The order of the levels of a model metal cluster of 58 electrons with a flat centre

In the continuum in three dimensions, H = −½∇² + V(r) in atomic units, with V(r) = −0.22/(1 + e^((r − 15)/1.6)). The parameters are round model values. A level's label starts with its number of radial nodes plus one. In what order do the bound levels come, as 58 spin-½ particles fill them, and how short a proof does each step have?

Bounds are rounded outwards (lower ones down, upper ones up), and each staircase's heights away from the curve that it bounds, sometimes with an extra margin. Gaps between levels come from the printed numbers.

At a fixed energy ε, the reduced radial function obeys w″ = Qw, with Q = ℓ(ℓ + 1)/r² + 2(V − ε). By Sturm's theorem its zeros count the sector's levels below ε, and raising Q can only remove zeros. So a staircase above Q can prove that one level is below ε, and a staircase below Q that the next is above. The table lists consecutive levels from a validated integration, with the running number of states. It then gives the gap to the next level, between the middles of their intervals and relative to the lower one's binding energy, a separating ε, and the fewest steps found for the two staircases, with at most 60 each and round radii.

level | E between | states | gap | ε | steps
1s | −0.1943 and −0.1942 | 2 | 12% | −0.187 | 4 + 2
1p | −0.1701 and −0.1700 | 8 | 17% | −0.16 | 10 + 3
1d | −0.14146 and −0.14145 | 18 | 6.4% | −0.137 | 24 + 11
2s | −0.13239 and −0.13238 | 20 | 18% | – | none found
1f | −0.1092 and −0.1091 | 34 | 12% | −0.103 | 21 + 26
2p | −0.09626 and −0.09625 | 40 | 23% | −0.085 | 18 + 8
1g | −0.07385 and −0.07384 | 58 | 20% | −0.066 | 18 + 29
2d | −0.05908 and −0.05907 | 68 | 8.4% | – | none found
3s | −0.05413 and −0.05412 | 70 | 33% | −0.045 | 10 + 11
1h | −0.03614 and −0.03613 | 92 | – | – | –
In this model the 58 particles close the 1g shell, at least 0.0147 below 2d.

Two of these pairs of staircases are written out below. On a step of height ±k², let a be k times its length. Then y = w′/w becomes k(y + k tanh a)/(k + y tanh a) for +k², and k(y − k tan a)/(k + y tan a) for −k². w starts at zero, and the last step adds a zero if it's entered with y < −k. A wall is an infinitely high step, which starts w at zero or ends the count. Each row gives the radius where a step ends, its height (proved in interval arithmetic), a, the new y and the zeros so far. The proof itself uses unrounded a and y.

For 2p < −0.085, Q = 2/r² + 0.17 − 0.44/(1 + e^(0.625(r − 15))), and a staircase above Q must give at least two zeros:
r | height | a | y | zeros
0.9 | wall | – | ∞ | 0
1.65 | 2.2 | 1.112 | 1.843 | 0
2.35 | 0.465 | 0.4773 | 0.9752 | 0
3 | 0.093 | 0.1982 | 0.6366 | 0
3.6 | −0.047 | 0.1301 | 0.4394 | 0
4.3 | −0.115 | 0.2374 | 0.2721 | 0
5 | −0.161 | 0.2809 | 0.1307 | 0
5.9 | −0.189 | 0.3913 | −0.04324 | 0
11.5 | −0.21 | 2.566 | 0.2393 | 1
12.5 | −0.18 | 0.4243 | 0.03799 | 1
13 | −0.16 | 0.2000 | −0.04228 | 1
13.5 | −0.135 | 0.1837 | −0.1130 | 1
14 | −0.106 | 0.1628 | −0.1765 | 1
14.5 | −0.074 | 0.1360 | −0.2345 | 1
15 | −0.041 | 0.1012 | −0.2891 | 1
16 | 0.025 | 0.1581 | −0.3706 | 1
17.5 | 0.101 | 0.4767 | −0.4758 | 1
∞ | 0.173 | – | k ≈ 0.4159 | 2

For 1g > −0.085, Q = 20/r² + 0.17 − 0.44/(1 + e^(0.625(r − 15))), and a staircase below Q must give no zeros:
r | height | a | y | zeros
6.6 | 0.1914 | 2.887 | 0.4402 | 0
8.2 | 0.0336 | 0.2933 | 0.2923 | 0
9.5 | −0.0347 | 0.2422 | 0.1775 | 0
13.5 | −0.0745 | 1.092 | −0.1545 | 0
14.5 | −0.0365 | 0.1910 | −0.2270 | 0
15.5 | 0.011 | 0.1049 | −0.2792 | 0
17.5 | 0.0673 | 0.5188 | −0.3194 | 0
∞ | 0.159 | – | k ≈ 0.3987 | 0

For 3s < −0.045, Q = 0.09 − 0.44/(1 + e^(0.625r − 9.375)), and a staircase above Q must give at least three zeros:
r | height | a | y | zeros
7.8 | −0.345 | 4.581 | 0.07734 | 1
10 | −0.331 | 1.266 | −1.226 | 1
13 | −0.251 | 1.503 | 0.2455 | 2
14 | −0.196 | 0.4427 | 0.02822 | 2
14.5 | −0.164 | 0.2025 | −0.05414 | 2
15 | −0.129 | 0.1796 | −0.1227 | 2
16 | −0.063 | 0.2510 | −0.2139 | 2
17 | −0.007 | 0.08367 | −0.2812 | 2
19 | 0.057 | 0.4775 | −0.3672 | 2
∞ | 0.091 | – | k ≈ 0.3017 | 3

For 1h > −0.045, Q = 30/r² + 0.09 − 0.44/(1 + e^(0.625(r − 15))), and a staircase below Q must give no zeros:
r | height | a | y | zeros
6.8 | 0.3013 | 3.733 | 0.5495 | 0
8 | 0.1242 | 0.4229 | 0.4254 | 0
8.9 | 0.0382 | 0.1759 | 0.3332 | 0
9.7 | −0.0157 | 0.1002 | 0.2529 | 0
10.5 | −0.053 | 0.1842 | 0.1744 | 0
13.5 | −0.0834 | 0.8664 | −0.09673 | 0
14.5 | −0.0616 | 0.2482 | −0.1771 | 0
15.5 | −0.0215 | 0.1466 | −0.2419 | 0
17 | 0.0289 | 0.2550 | −0.3094 | 0
31 | 0.0958 | 4.333 | −0.04072 | 0
∞ | 0.0899 | – | k ≈ 0.2998 | 0